Weighted Anderson clusters for a spin-(1, ½, ½) Heisenberg strip with three sites and one pentagon per cell

Each cell n ∈ ℤ has spins aₙ, bₙ and cₙ of lengths 1, ½ and ½ (ħ = 1), and

H = Σₙ [0.75 (aₙ·cₙ + bₙ·aₙ₊₁) + aₙ·aₙ₊₁ + cₙ·bₙ₊₁].

Bound the ground-state energy per cell, e, by sharing each coupling among its copies in a finite cluster, equally and then optimally.

Gaps come from the printed, rounded bounds.

If the translates of K add up to H, then e is at least K's lowest level. All bounds are verified and rounded outwards. On the consecutive sites a₁, b₁, c₁, a₂, b₂ (written a₁…b₂), equal shares give

K = (3/4) (a₁·c₁ + b₁·a₂) + a₁·a₂ + c₁·b₂.

The sectors of K begin at −3.263 for total spin ½ (6 multiplets), −2.242 for 3/2 (7), −0.570 for 5/2 (4) and 2 for 7/2 (1). So e ≥ −3.263.

On a₁…a₃, equal shares give

K = (3/8) (a₁·c₁ + a₂·c₂ + b₁·a₂ + b₂·a₃) + (1/2) (a₁·a₂ + a₂·a₃) + c₁·b₂.

The lowest sectors of K begin at −2.143 for total spin 0 (13 multiplets), −2.446 for 1 (30), −2.6284 for 2 (29) and −1.295 for 3 (17). So e ≥ −2.629.

The lowest multiplet has ⟨a₁·c₁⟩ = −0.09 and ⟨a₂·c₂⟩ = −0.61; ⟨b₁·a₂⟩ = −0.61 and ⟨b₂·a₃⟩ = −0.09. To first order, moving part of a positive coupling to a copy with a higher mean raises the level. Optimizing and rounding gives

K = 0.5 a₁·c₁ + 0.25 a₂·c₂ + 0.25 b₁·a₂ + 0.5 b₂·a₃ + 0.5 a₁·a₂ + 0.5 a₂·a₃ + c₁·b₂.

The lowest sectors of K begin at −2.373 for total spin 0, −2.521 for 1, −2.512 for 2 and −1.293 for 3. So e ≥ −2.521. This cluster's −2.517 in the table below uses the shares before rounding.

Matrix-product states of bond dimension χ give e ≤ −1.968 (χ = 2), −2.164 (χ = 4), −2.220 (χ = 8), −2.290 (χ = 16), −2.294 (χ = 32) and −2.296 (χ = 48). For 9 of the 19 clusters tried, picked by their results, the table has the lower bound with equal shares, that level's total spin, and the bound with optimized shares. A gap is the distance to −2.296 as a fraction of |e| ≈ 2.296.

cluster | spins | states | equal shares | total spin | gap | optimized | gap | time
a₁…b₂ | 5 | 72 | −3.263 | ½ | 42% | −3.263 | 42% | 0.02 s
a₁…c₂ | 6 | 144 | −3.223 | 1 | 40% | −3.212 | 40% | 0.02 s
a₁…a₃ | 7 | 432 | −2.629 | 2 | 15% | −2.517 | 9.6% | 0.05 s
b₁…c₃ | 8 | 576 | −3.178 | 0 | 38% | −3.108 | 35% | 0.07 s
a₁…b₃ | 8 | 864 | −2.693 | ½ | 17% | −2.517 | 9.6% | 0.07 s
c₁…a₄ | 8 | 864 | −2.693 | ½ | 17% | −2.517 | 9.6% | 0.07 s
c₁…b₄ | 9 | 1728 | −2.791 | 0 | 22% | −2.517 | 9.6% | 0.2 s
a₁…a₄ | 10 | 5184 | −2.592 | 0 | 13% | −2.434 | 6.0% | 0.4 s
a₁…b₄ | 11 | 10368 | −2.574 | ½ | 12% | −2.430 | 5.8% | 0.9 s

So −2.430 ≤ e ≤ −2.296. The lower bound comes from the row a₁…b₄, whose shares are listed below. Optimized, a₁…a₃ already beats the −2.574 of eleven spins with equal shares. The cluster b₁…c₃, which cuts a₁·c₁, a₁·a₂, c₀·b₁ on the left and b₃·a₄, a₃·a₄, c₃·b₄ on the right, leaves an optimized gap of 0.812, which is 3.7 times the 0.221 of a₁…b₃, which cuts b₀·a₁, a₀·a₁, c₀·b₁ on the left and a₃·c₃, b₃·a₄, a₃·a₄ on the right. On c₁…b₄ optimizing gains 0.274. With the rest kept equal, reweighting aₙ·cₙ and bₙ·aₙ₊₁ alone recovers 56% of the unrounded gain; aₙ·aₙ₊₁ and cₙ·bₙ₊₁ alone, 90% (separate gains need not add up).

On a₁…b₄, the rounded shares below, listed from left to right, prove e ≥ −2.430. At the optimum, some state of the lowest level gives all copies of a term one mean. The means are uncertified.

term | copies' means at equal shares | new shares | common mean at the optimum | trial state
aₙ·cₙ | −0.71, −0.31, −0.42 | 0.24, 0.39, 0.12 | −0.506 | −0.287
bₙ·aₙ₊₁ | −0.79, −0.53, −0.43 | 0.1, 0.37, 0.28 | −0.518 | −0.287
aₙ·aₙ₊₁ | −1.45, −0.81, −1.59 | 0.26, 0.49, 0.25 | −1.247 | −1.244
cₙ·bₙ₊₁ | −0.29, −0.53, −0.66 | 0.47, 0.49, 0.04 | −0.415 | −0.620

Periodic rings have the uncertified energies per cell −2.2619 for 3 cells (above [−2.430, −2.296]) and −2.3168 for 4 (inside).

With coupling J on aₙ·aₙ₊₁ and cₙ·bₙ₊₁, the cluster a₁…a₃ has these rounded best shares. The upper bounds use χ ≤ 16.

J | equal-share bound | shares of aₙ·cₙ | bₙ·aₙ₊₁ | aₙ·aₙ₊₁ | e ≥ | e ≤
0.25 | −1.607 | 0.2, 0.55 | 0.6, 0.15 | 0.125, 0.125 | −1.591 | −1.556
0.5 | −1.843 | 0.25, 0.5 | 0.5, 0.25 | 0.25, 0.25 | −1.815 | −1.701
1.5 | −3.700 | 0.7, 0.05 | 0.05, 0.7 | 0.75, 0.75 | −3.485 | −3.306
2 | −4.794 | 0.75, 0 | 0, 0.75 | 1, 1 | −4.574 | −4.360